²⁸Al in the d5/2–s1/2–d3/2 shell model with a Gaussian force, spin 0

²⁸Al is modelled as five protons and seven neutrons outside an inert ¹⁶O core, in the finite basis of the orbits 0d5/2, 1s1/2 and 0d3/2 at ε = 0, 0.9 and 5.1 MeV. They interact only through the force v exp(−r₁₂²/(0.8 b)²), for oscillator orbitals of length b, with v = −40, −40, 8 and 8 MeV in triplet-even, singlet-even, triplet-odd and singlet-odd states. Bound E, the lowest of the 2,533 levels with spin I = 0.

Bounds are rounded outwards (lower ones down, upper ones up). Gaps come from the printed numbers, and each set of other percentages is rounded to sum to 100%, counting any unlisted rest.

Diagonal elements of the interaction V, in MeV:
d5/2–d5/2, J = 0…5: −2.22, −1.17, −0.57, −0.91, −0.28, −1.87
d5/2–s1/2, J = 2, 3: −0.59, −1.74 (T = 0) and −0.97, 0.17 (T = 1)
d5/2–d3/2, J = 1…4: −2.88, −1.48, −0.77, −1.87 (T = 0) and 0.29, −0.18, 0.12, −1.47 (T = 1)
s1/2–s1/2, J = 0, 1: −2.06, −2.06
s1/2–d3/2, J = 1, 2: −1.74, −0.97 (T = 0) and 0.17, −0.59 (T = 1)
d3/2–d3/2, J = 0…3: −1.38, −1.04, −0.32, −1.54
Between J = 0 pairs in d5/2, s1/2, d3/2, V ≈ [−2.22, −0.76, −2.05; −0.76, −2.06, −0.62; −2.05, −0.62, −1.38].

Average over all determinants of protons (d5/2)⁵, neutrons (d5/2)⁶ (s1/2)¹. Pair counts times means of the unrounded V, isospin 0 then 1, are 17.5·(−1.448) + 37.5·(−0.504) for d5/2–d5/2 and 2.5·(−1.259) + 8.5·(−0.305) for d5/2–s1/2. With Σε = 0.9, this centroid, taken without regard to spin, is −49.08.

H is the sum over 66 pairs of V + (ε₁ + ε₂)/11, whose lowest eigenvalues, with their (J, T), are at least −4.017 (0, 1), −3.994 (1, 0), −2.460 (3, 0) and −2.298 (2, 1). So E ≥ 66·(−4.017) ≥ −265.13. By Yang's bound one pair state holds at most 12·14/(2·24) = 7/2 pairs, so filling the multiplets gives E ≥ (21/2)·(−4.017) + (21/2)·(−3.994) + (49/2)·(−2.460) + (41/2)·(−2.298) ≥ −191.50.

Minimizing ⟨H⟩ over two-body density matrices that obey necessary conditions gives a lower bound. Coupled to good angular momentum, the matrix has 63 entries, with ⟨I²⟩ = 0 and ⟨T²⟩ ≥ 2. D, Q and G require ⟨O†O⟩ ≥ 0 for O = aa, a†a† and a†a, and T1 and T2 require ⟨O†O + OO†⟩ ≥ 0 for a†a†a† and a†a†a, in blocks labelled by the rank and isospin of O. Where a row's optimum clearly violates a block not yet imposed, one is named. The last row gives up isospin averaging, to fix exactly Z = 5 valence protons.
conditions | blocks, largest size | E ≥ | gap | violated eigenvalue | time
D | 10, 5 | −202.32 | 2786% | G(1, 0): −10 | 30 ms
DQ | 20, 5 | −191.09 | 2574% | G(1, 0): −5.0 | 40 ms
DG | 22, 8 | −64.59 | 192% | Q(3, 0): −0.20 | 0.1 s
DQG | 32, 8 | −63.68 | 175% | T2(5/2, 1/2): −0.21 | 0.1 s
+T1 | 45, 22 | −62.07 | 145% | T2(3/2, 1/2): −0.12 | 0.3 s
+T2 | 60, 66 | −59.08 | 88% | – | 1 s
+sharp Z | 64, 130 | −58.37 | 75% | – | 18 s
From above, diagonalization (69,784 states, 36 s) gives −54.39. So −58.37 ≤ E ≤ −54.39 MeV, with the lower bound from the +sharp Z row, whose own certificate isn't printed. Gaps to that upper bound are shares of 5.31 MeV, the trial state's gain below the centroid.

In the trial state, the DQG certificate's squares make up its gap of 9.29 MeV (G 86%, Q 10%, D 4%). Of its 12 G blocks, these matter most. Listed, from unrounded values, are the lowest eigenvalue at the DQ optimum, the MeV lost if the block is dropped, its squares' value in the trial state, and the main transitions in its leading square (where that is well determined).
block | eigenvalue | loss | value | transitions
(1, 0) | −5.00 | 22 | 0.66 | –
(1, 1) | −2.47 | 9.1 | 2.63 | 49% d3/2→d5/2, 23% d5/2→d5/2, 12% s1/2→s1/2
(3, 0) | −4.48 | 2.9 | 1.23 | 53% d3/2→d5/2, 22% d3/2→d3/2, 13% d5/2→d5/2
(2, 1) | −1.25 | 2.3 | 0.74 | 40% d3/2→d5/2, 22% d3/2→s1/2, 20% s1/2→d5/2
(2, 0) | −4.74 | 1.6 | 1.10 | 57% d3/2→d5/2, 17% d3/2→s1/2, 8% s1/2→d3/2
(3, 1) | −1.16 | 0.46 | 1.26 | 31% d5/2→d5/2, 23% d3/2→d5/2, 20% s1/2→d5/2
(4, 0) | −2.47 | 0.055 | 0.12 | 78% d3/2→d5/2, 22% d5/2→d3/2
(0, 1) | −2.23 | 0.020 | 0.29 | 66% s1/2→s1/2, 18% d3/2→d3/2, 16% d5/2→d5/2

The orbits' occupations (uncertified), and the number of pairs in the fullest J = 0 isotriplet:
optimum | d5/2 | s1/2 | d3/2 | pairs
DQ | 6.00 | 2.00 | 4.00 | 41.50
DQG | 7.68 | 2.43 | 1.89 | 2.67
+T1 | 7.88 | 2.46 | 1.66 | 3.06
+T2 | 8.28 | 2.68 | 1.04 | 2.83
diagonalization | 9.14 | 2.07 | 0.80 | 2.58

With ⟨H⟩ ≤ −54.39 added, the last rung proves that the lowest state has, on average, 6.10 to 10.52 nucleons in d5/2, 0.17 to 4.00 in s1/2 and 0.06 to 2.98 in d3/2. So d5/2 holds at least 0.48 fewer than the 11 of simple filling.